Density-matrix bounds for dioxirane (CH₂O₂) as the O1–O2 bond stretches, (6e, 6o)

The model geometry is C2v, with these bond lengths in Å: each C–O 1.37; O1–O2 1.47; each C–H 1.09. Angle: H1–C–O1 117°. Dihedral: H1–C–O1–O2 about −109°. From there O1–O2 is set to r = 1.4, 1.47, 1.6, 1.8, 1.9, 2.1 and 2.3 Å, with the other exactly given coordinates fixed. At each point H is the Coulomb Hamiltonian of 6 electrons in the 6 natural orbitals of a ¹A₁ CASSCF/cc-pVDZ solution, with 9 inner orbitals (4 a₁, 1 a₂, 2 b₁, 2 b₂) kept full. This finite model is defined by its integrals in double precision, and its lower bounds say nothing about the continuum.

Orbitals at 1.47 Å (C2v labels; main atomic weights):
1 (a₁): σ(C–O); O 2p 66%, C 2p 24%
2 (b₂): σ(C–O); O 2p 63%, C 2p 35%
3 (a₁): σ(O1–O2); O 2p 98%
4 (b₂): σ*(O1–O2); O 2p 90%
5 (b₂): σ*(C–O, O–O); C 2p 54%, O 2p 32%
6 (a₁): σ*(C–O); C 2p 31%, C 2s 25%, O 2p 24%, non-valence 11%

E(r) is H's lowest singlet eigenvalue, in millihartree (mEh) from −188.616 hartree. The correlation energy will mean its depth below the restricted Hartree–Fock solution of H that is reached from Φ, the closed-shell determinant of these orbitals with most weight in that state. How do the lower bounds hold up along this path, and do MP2 or coupled cluster fall below them?

Energy bounds are rounded outwards (lower ones down, upper ones up), and MP2, CCSD and CCSD(T) energies towards E. The bounds' gaps, and the percentages that follow, come from the printed numbers.

⟨H⟩ is linear in the one- and two-electron density matrices (the moments), so its minimum under conditions that every state obeys is a lower bound, here certified in interval arithmetic. The minimizing moments are called the optimum. With annihilators a, occupations n = a†a and their total N, ⟨B†B⟩ ≥ 0 for any linear combination B of monomials aa (D), a†a† (Q) or a†a (G). For aaa (T1) or a†aa (T2), the three-electron terms cancel in ⟨B†B + BB†⟩ ≥ 0. The moments are spin-invariant, and obey the sum rules ⟨X(N − 6)⟩ = ⟨XS_z⟩ = 0 for X = 1 or a†a.

Full CI gives the trial state Ψ (¹A₁), which is numerically exact, so the gaps below are the lower bounds' own slack.
r | natural occupations | weight of Φ | correlation energy | E ≤
1.4 Å | 1.98 1.96 1.94 0.07 0.03 0.02 | 0.94 | 117 | −117.290
1.47 Å | 1.98 1.96 1.92 0.08 0.03 0.03 | 0.93 | 123 | −123.904
1.6 Å | 1.98 1.97 1.87 0.13 0.03 0.03 | 0.91 | 136 | −125.203
1.8 Å | 1.98 1.97 1.77 0.23 0.03 0.02 | 0.86 | 158 | −112.912
1.9 Å | 1.98 1.97 1.69 0.31 0.03 0.02 | 0.83 | 171 | −103.358
2.1 Å | 1.98 1.98 1.49 0.51 0.02 0.02 | 0.73 | 203 | −76.108
2.3 Å | 1.98 1.98 1.26 0.74 0.02 0.02 | 0.62 | 244 | −4.998

Lower bounds, with each gap as a share of the correlation energy:
r | DQ | DQG | DQG+T1 | DQG+T1+T2
1.4 Å | −469 (301%) | −125.77 (7.2%) | −120.06 (2.4%) | −117.883 (0.51%)
1.47 Å | −484 (293%) | −132.80 (7.2%) | −127.04 (2.5%) | −124.537 (0.51%)
1.6 Å | −497 (273%) | −134.82 (7.1%) | −129.01 (2.8%) | −125.838 (0.47%)
1.8 Å | −501 (246%) | −122.80 (6.3%) | −117.30 (2.8%) | −113.425 (0.32%)
1.9 Å | −497 (230%) | −112.95 (5.6%) | −107.70 (2.5%) | −103.796 (0.26%)
2.1 Å | −484 (201%) | −84.64 (4.2%) | −79.59 (1.7%) | −76.438 (0.16%)
2.3 Å | −439 (178%) | −12.71 (3.2%) | −7.53 (1.0%) | −5.264 (0.11%)
mean seconds | 0.07 | 0.1 | 0.3 | 1.1

Next is the DQG optimum, uncertified. An eigenvalue is the least value of a condition's mean square over B with coefficients of norm 1 (– if above −10⁻⁵).
r | DQG gap | largest difference from Ψ's occupations | T1 eigenvalue | T2 eigenvalue | gap closed by T1
1.4 Å | 8.48 | 0.0064 | −0.0064 | −0.011 | 67%
1.47 Å | 8.896 | 0.0068 | −0.0067 | −0.012 | 65%
1.6 Å | 9.617 | 0.0072 | −0.0073 | −0.012 | 60%
1.8 Å | 9.888 | 0.0068 | −0.0079 | −0.013 | 56%
1.9 Å | 9.592 | 0.0067 | −0.0078 | −0.012 | 55%
2.1 Å | 8.532 | 0.014 | −0.0064 | −0.011 | 59%
2.3 Å | 7.712 | 0.0090 | −0.0067 | −0.011 | 67%

At 1.47 Å, Ψ has the leading weights |222000⟩ 0.931, |220200⟩ 0.032, |112011⟩ 0.0082 (digits are occupations of that point's natural orbitals, in order). The DQG optimum violates T1, for example on orbitals 1, 2 [σ(C–O)], 5 [σ*(C–O, O–O)] and 6 [σ*(C–O)]. Take B₁ = a₆↓a₆↑a₂↑ and B₂ = a₆↓a₅↑a₁↑ (braces are anticommutators).
rounded mean of | Ψ | DQG
{B₁†, B₁} = n₂↑n₆↑n₆↓ + (1−n₂↑)(1−n₆↑)(1−n₆↓) = 1 − n₂↑ − n₆↑ − n₆↓ + n₂↑n₆↑ + n₂↑n₆↓ + n₆↑n₆↓ | 0.0107 | 0.0152
{B₂†, B₂} = n₁↑n₅↑n₆↓ + (1−n₁↑)(1−n₅↑)(1−n₆↓) | 0.0061 | 0.0007
{B₁†, B₂} = [n₆↓ + (1−n₆↓)]a†₂↑a†₆↑a₅↑a₁↑ = a†₂↑a†₆↑a₅↑a₁↑ | −0.0073 | −0.0075
In the last column the cross term's size exceeds the Cauchy–Schwarz limit √(0.0152×0.0007) = 0.0033. For B = B₁ + 2B₂, ⟨B†B + BB†⟩ = 0.0152 + 4×0.0007 − 4×0.0075 = −0.0120, against 0.0059 in Ψ. Alone, this 2×2 block gives E ≥ −132.40, closing 4.5% of the gap.

That optimum also violates T2, for example on orbitals 1 [σ(C–O)], 3 [σ(O1–O2)], 4 [σ*(O1–O2)], 5 [σ*(C–O, O–O)] and 6 [σ*(C–O)]. Take B₁ = a†₄↑a₆↑a₅↑ and B₂ = a†₃↑a₆↑a₁↑.
rounded mean of | Ψ | DQG
{B₁†, B₁} = (1−n₄↑)n₅↑n₆↑ + n₄↑(1−n₅↑)(1−n₆↑) = n₄↑ − n₄↑n₅↑ − n₄↑n₆↑ + n₅↑n₆↑ | 0.0383 | 0.0363
{B₂†, B₂} = n₁↑(1−n₃↑)n₆↑ + (1−n₁↑)n₃↑(1−n₆↑) | 0.0064 | 0.0020
{B₁†, B₂} = [n₆↑ + (1−n₆↑)]a†₃↑a†₅↑a₄↑a₁↑ = a†₃↑a†₅↑a₄↑a₁↑ | 0.0110 | 0.0140
In the last column the cross term's size exceeds the Cauchy–Schwarz limit √(0.0363×0.0020) = 0.0085. For B = B₁ − 2B₂, ⟨B†B + BB†⟩ = 0.0363 + 4×0.0020 − 4×0.0140 = −0.0117, against 0.0199 in Ψ. Alone, this 2×2 block gives E ≥ −132.67, closing 1.5% of the gap.

At 1.8 Å, where the DQG gap is largest in mEh, Ψ has the leading weights |222000⟩ 0.861, |220200⟩ 0.108, |112011⟩ 0.0073. The DQG optimum violates T1, for example on orbitals 1, 2 [σ(C–O)] and 5, 6 [σ*(C–O)]. Take B₁ = a₅↑a₁↓a₁↑ and B₂ = a₆↑a₂↑a₁↓.
rounded mean of | Ψ | DQG
{B₁†, B₁} = n₁↑n₁↓n₅↑ + (1−n₁↑)(1−n₁↓)(1−n₅↑) = 1 − n₁↑ − n₁↓ − n₅↑ + n₁↑n₁↓ + n₁↑n₅↑ + n₁↓n₅↑ | 0.0084 | 0.0126
{B₂†, B₂} = n₁↓n₂↑n₆↑ + (1−n₁↓)(1−n₂↑)(1−n₆↑) | 0.0056 | 0.0001
{B₁†, B₂} = −[n₁↓ + (1−n₁↓)]a†₁↑a†₅↑a₆↑a₂↑ = −a†₁↑a†₅↑a₆↑a₂↑ | −0.0065 | −0.0059
In the last column the cross term's size exceeds the Cauchy–Schwarz limit √(0.0126×0.0001) = 0.0011. For B = B₁ + 2B₂, ⟨B†B + BB†⟩ = 0.0126 + 4×0.0001 − 4×0.0059 = −0.0106, against 0.0048 in Ψ. Alone, this 2×2 block gives E ≥ −122.46, closing 3.4% of the gap.

That optimum also violates T2, for example on orbitals 3 [σ(O1–O2)], 4 [σ*(O1–O2)] and 6 [σ*(C–O)]. Take B₁ = a†₆↓a₄↑a₃↓ and B₂ = a†₆↑a₄↑a₃↑.
rounded mean of | Ψ | DQG
{B₁†, B₁} = n₃↓n₄↑(1−n₆↓) + (1−n₃↓)(1−n₄↑)n₆↓ = n₆↓ + n₃↓n₄↑ − n₃↓n₆↓ − n₄↑n₆↓ | 0.0044 | 0.0011
{B₂†, B₂} = n₃↑n₄↑(1−n₆↑) + (1−n₃↑)(1−n₄↑)n₆↑ | 0.0010 | −0.0003
{B₁†, B₂} = −[n₄↑ + (1−n₄↑)]a†₃↓a†₆↑a₆↓a₃↑ = −a†₃↓a†₆↑a₆↓a₃↑ | −0.0007 | −0.0028
The last column's −0.0003 for B₂ is already impossible, and the cross term makes it worse. For B = B₁ + B₂, ⟨B†B + BB†⟩ = 0.0011 − 0.0003 − 2×0.0028 = −0.0048, against 0.0040 in Ψ. Alone, this 2×2 block gives E ≥ −122.66, closing 1.4% of the gap.

At 2.3 Å, Ψ has the leading weights |222000⟩ 0.618, |220200⟩ 0.359, |112011⟩ 0.0052. The DQG optimum violates T1, for example on orbitals 1 [σ(C–O, O–O)], 2 [σ(C–O)] and 5, 6 [σ*(C–O)]. Take B₁ = a₆↑a₁↓a₁↑ and B₂ = a₅↑a₂↑a₁↓.
rounded mean of | Ψ | DQG
{B₁†, B₁} = n₁↑n₁↓n₆↑ + (1−n₁↑)(1−n₁↓)(1−n₆↑) = 1 − n₁↑ − n₁↓ − n₆↑ + n₁↑n₁↓ + n₁↑n₆↑ + n₁↓n₆↑ | 0.0074 | 0.0112
{B₂†, B₂} = n₁↓n₂↑n₅↑ + (1−n₁↓)(1−n₂↑)(1−n₅↑) | 0.0055 | 0.0013
{B₁†, B₂} = −[n₁↓ + (1−n₁↓)]a†₁↑a†₆↑a₅↑a₂↑ = −a†₁↑a†₆↑a₅↑a₂↑ | 0.0060 | 0.0060
In the last column the cross term's size exceeds the Cauchy–Schwarz limit √(0.0112×0.0013) = 0.0038. For B = B₁ − 2B₂, ⟨B†B + BB†⟩ = 0.0112 + 4×0.0013 − 4×0.0060 = −0.0076, against 0.0054 in Ψ. Alone, this 2×2 block, the better of two tried, gives E ≥ −12.47, closing 3.1% of the gap.

MP2, CCSD (iterated from the CISD amplitudes) and CCSD(T) are floating-point values for the same H, on the restricted Hartree–Fock solution that Φ relaxes to. A value below a lower bound is marked with the first rung that shows it. Unmarked values lie above E.
r | HOMO–LUMO gap (hartree) | MP2 | CCSD | CCSD(T)
1.4 Å | 0.99 | −92.8 | −116.45 | −116.78
1.47 Å | 0.89 | −98.4 | −122.86 | −123.26
1.6 Å | 0.73 | −96.5 | −123.71 | −124.31
1.8 Å | 0.57 | −75.4 | −110.7 | −111.81
1.9 Å | 0.51 | −59.1 | −100.7 | −102.31
2.1 Å | 0.42 | −13.5 | −72.6 | −75.80
2.3 Å | 0.34 | 79.0 | −1.3 | −6.66 < DQG+T1+T2
CCSD(T) is below this H's exact energy at 2.3 Å, by at least −5.264 − (−6.66) = 1.396 mEh (0.57% of the correlation energy).

One point's lower bound and another's upper bound enclose E(2.3 Å) − E(1.6 Å), which the trial energies put at 120.205.
conditions | at least | at most | width over that
DQG | −12.71 − (−125.203) = 112.493 | −4.998 − (−134.82) = 129.822 | 14%
DQG+T1 | −7.53 − (−125.203) = 117.673 | −4.998 − (−129.01) = 124.012 | 5.3%
DQG+T1+T2 | −5.264 − (−125.203) = 119.939 | −4.998 − (−125.838) = 120.84 | 0.75%
DQG+T1+T2 proves that 1.6 Å is the lowest of these points in this orbital space, whereas DQG+T1 cannot rule out 1.47 Å. That order need not hold for the real molecule.